Eleven strictly correlated electrons in a harmonic dot

In the continuous plane, eleven electrons have the angle-averaged density ρ of oscillator orbitals of unit length. By radial nodes and angular momentum, the occupations are 2 in (0, 0), 4 in (0, 1), 2 in (1, 0) and 3 in (0, 2). Pairs at distance d repel with w = 1/d − 1/√(d² + 16). V is the least mean repulsion of any plan, a joint distribution of the 11 positions with density ρ.

Bounds on V are rounded outwards (lower ones down, upper ones up), and percentages come from the printed numbers unless stated otherwise.

A first bound uses only ∫r²ρ = 2·1 + 4·2 + 2·3 + 3·3 = 25. As Σ_{i<j} d² = 11Σ|r_i|² − |Σr_i|², the mean d² of the 55 pairs is at most (1/5)·25 = 5, and since w is falling and convex in d², V is at least 55 times w at that d²: V ≥ 12.5.

Upper bounds. The mean number N(r) within r is 1, 2, … at r = 0.530, 0.782, 0.983, 1.15, 1.31, 1.45, 1.60, 1.76, 1.94, 2.20. Cut ρ into 2200 thin annuli of equal weight, deal them into 200 equally likely configurations, optimize each one's angles and rotate it at random. Placing electrons at N(r) = t, 1 + t, 2 + t, … for 0 < t < 1 gives V ≤ 19.2596, the zigzag t, 2 − t, 2 + t, 4 − t, 4 + t, … gives 19.1833, and annealing the deal gives 19.1479 (9 s).

Lower bounds. Suppose w ≥ g = u(r) + u(r′) + Σ_{l≤L} K_l(r, r′) cos lθ at all radii and mutual angles θ, where each kernel K_l is positive semidefinite. Summed over all pairs and self-pairs, its term is a sum of squared multipole moments, which average at least those of ρ (zero for l > 0). So V ≥ 10∫ρu + ½∬ρρK₀ − ½Σ∫ρK_l(r, r). A semidefinite program finds g in 20 radial splines, and interval arithmetic checks it everywhere, lowering it slightly where needed. Gaps to the best plan are relative to its repulsion:
L | unknowns | V ≥ | gap | time | g at r = r′ = 1.4
0 | 210 | 10.8318 | 43% | 4 s | 0.152
1 | 420 | 15.9819 | 17% | 6 s | 0.278 + 0.183 cos θ
2 | 630 | 17.9944 | 6.0% | 6 s | 0.361 + 0.307 cos θ + 0.098 cos 2θ
3 | 840 | 18.7844 | 1.9% | 6 s | 0.416 + 0.392 cos θ + 0.162 cos 2θ + 0.053 cos 3θ
4 | 1050 | 19.0537 | 0.49% | 7 s | 0.451 + 0.445 cos θ + 0.206 cos 2θ + 0.085 cos 3θ + 0.025 cos 4θ
6 | 1470 | 19.1256 | 0.12% | 11 s | 0.478 + 0.489 cos θ + 0.242 cos 2θ + 0.113 cos 3θ + 0.046 cos 4θ + 0.014 cos 5θ + 0.002 cos 6θ
8 | 1890 | 19.1259 | 0.11% | 18 s | 0.477 + 0.488 cos θ + 0.241 cos 2θ + 0.112 cos 3θ + 0.046 cos 4θ + 0.014 cos 5θ + 0.002 cos 6θ
Terms of g under 0.0005 in size are left out.

So 19.1259 ≤ V ≤ 19.1479. What follows is uncertified. In the best plan, multipole fluctuations account for 2% of the unrounded gap (l = 0), 13% (l = 1), 6% (l = 2), 7% (l = 3), 5% (l = 4) and 6% (l = 6). The rest is any other l, w − g on the plan's pairs, and discretization.

The bound's derivative approximates the Kantorovich potential v = δV/δρ; a trap −v would balance the repulsion. The last three columns are averages over the best plan, for an electron at r and for the count within r:
r | N(r) | ρ | v − v(2.7) | outward force | distance to nearest neighbour | count's variance
0.23 | 0.21 | 1.2 | 4.18 | 0.65 | 0.99 | 0.16
0.4 | 0.60 | 1.1 | 4.05 | 0.91 | 1.0 | 0.24
0.71 | 1.69 | 0.94 | 3.69 | 1.5 | 1.0 | 0.24
0.94 | 2.77 | 0.89 | 3.31 | 1.9 | 1.0 | 0.32
1.1 | 3.67 | 0.87 | 3.00 | 2.0 | 1.0 | 0.51
1.3 | 4.94 | 0.82 | 2.57 | 2.2 | 1.1 | 0.75
1.5 | 6.31 | 0.73 | 2.11 | 2.3 | 1.1 | 0.26
1.6 | 6.99 | 0.66 | 1.88 | 2.3 | 1.2 | 0.49
1.8 | 8.24 | 0.51 | 1.44 | 2.1 | 1.2 | 0.99
2 | 9.26 | 0.35 | 1.05 | 1.9 | 1.3 | 0.28
2.4 | 10.47 | 0.12 | 0.385 | 1.5 | 1.5 | 0.25
2.7 | 10.83 | 0.041 | 0 | 1.2 | 1.7 | 0.14

How closely the rounded series for g follow w at r = r′ = 1.4:
θ | w | L = 1 | L = 2 | L = 4 | L = 8
15° | 2.487 | 0.455 | 0.742 | 1.132 | 1.263
30° | 1.134 | 0.436 | 0.676 | 0.927 | 0.983
45° | 0.692 | 0.407 | 0.578 | 0.681 | 0.687
60° | 0.478 | 0.370 | 0.466 | 0.473 | 0.475
75° | 0.357 | 0.325 | 0.356 | 0.340 | 0.352
90° | 0.281 | 0.278 | 0.263 | 0.270 | 0.280
105° | 0.232 | 0.231 | 0.197 | 0.230 | 0.231
120° | 0.199 | 0.187 | 0.159 | 0.198 | 0.197
150° | 0.163 | 0.120 | 0.144 | 0.156 | 0.162
180° | 0.152 | 0.095 | 0.152 | 0.152 | 0.152

Each program's dual is a relaxed pair distribution. In any plan 11 + 2⟨Σ_{i<j} cos lθ⟩ is a mean square, but these distributions need to keep it nonnegative only for l ≤ L:
l | L = 1 | L = 2 | L = 4 | L = 8 | plan
1 | 0.5 | 0.1 | 0.2 | 0.2 | 0.2
2 | −94 | 1.6 | 0.2 | 0.3 | 0.2
3 | 40 | −82 | 4 | 2.2 | 1.1
4 | 102 | 49 | 4 | 7 | 8
5 | −32 | 18 | −43 | 1.3 | 1.7
6 | −61 | 79 | 68 | 1.9 | 1.3

Some of the plan's configurations, as radii and angles from the outermost, with their repulsion before rounding:
2.1 at 0°, 2.0 at 156°, 1.9 at 78°, 1.9 at 289°, 1.9 at 225°, 1.1 at 38°, 1.1 at 116°, 1.0 at 330°, 0.97 at 185°, 0.86 at 258°, 0.16 at 70°: repulsion 19.1
2.4 at 0°, 2.2 at 171°, 1.8 at 289°, 1.7 at 232°, 1.5 at 81°, 1.3 at 128°, 1.2 at 34°, 1.1 at 335°, 0.90 at 187°, 0.72 at 268°, 0.28 at 75°: repulsion 19.1
2.6 at 0°, 2.1 at 178°, 1.8 at 288°, 1.6 at 82°, 1.5 at 233°, 1.4 at 130°, 1.3 at 34°, 1.2 at 337°, 0.83 at 185°, 0.66 at 274°, 0.37 at 75°: repulsion 19.2
3.2 at 0°, 1.9 at 174°, 1.8 at 68°, 1.5 at 273°, 1.5 at 121°, 1.4 at 323°, 1.4 at 224°, 1.2 at 16°, 0.72 at 173°, 0.63 at 74°, 0.44 at 290°: repulsion 18.8
2.5 at 0°, 2.1 at 164°, 1.7 at 263°, 1.7 at 58°, 1.5 at 112°, 1.4 at 215°, 1.4 at 312°, 1.0 at 5°, 0.80 at 165°, 0.57 at 74°, 0.50 at 270°: repulsion 19.3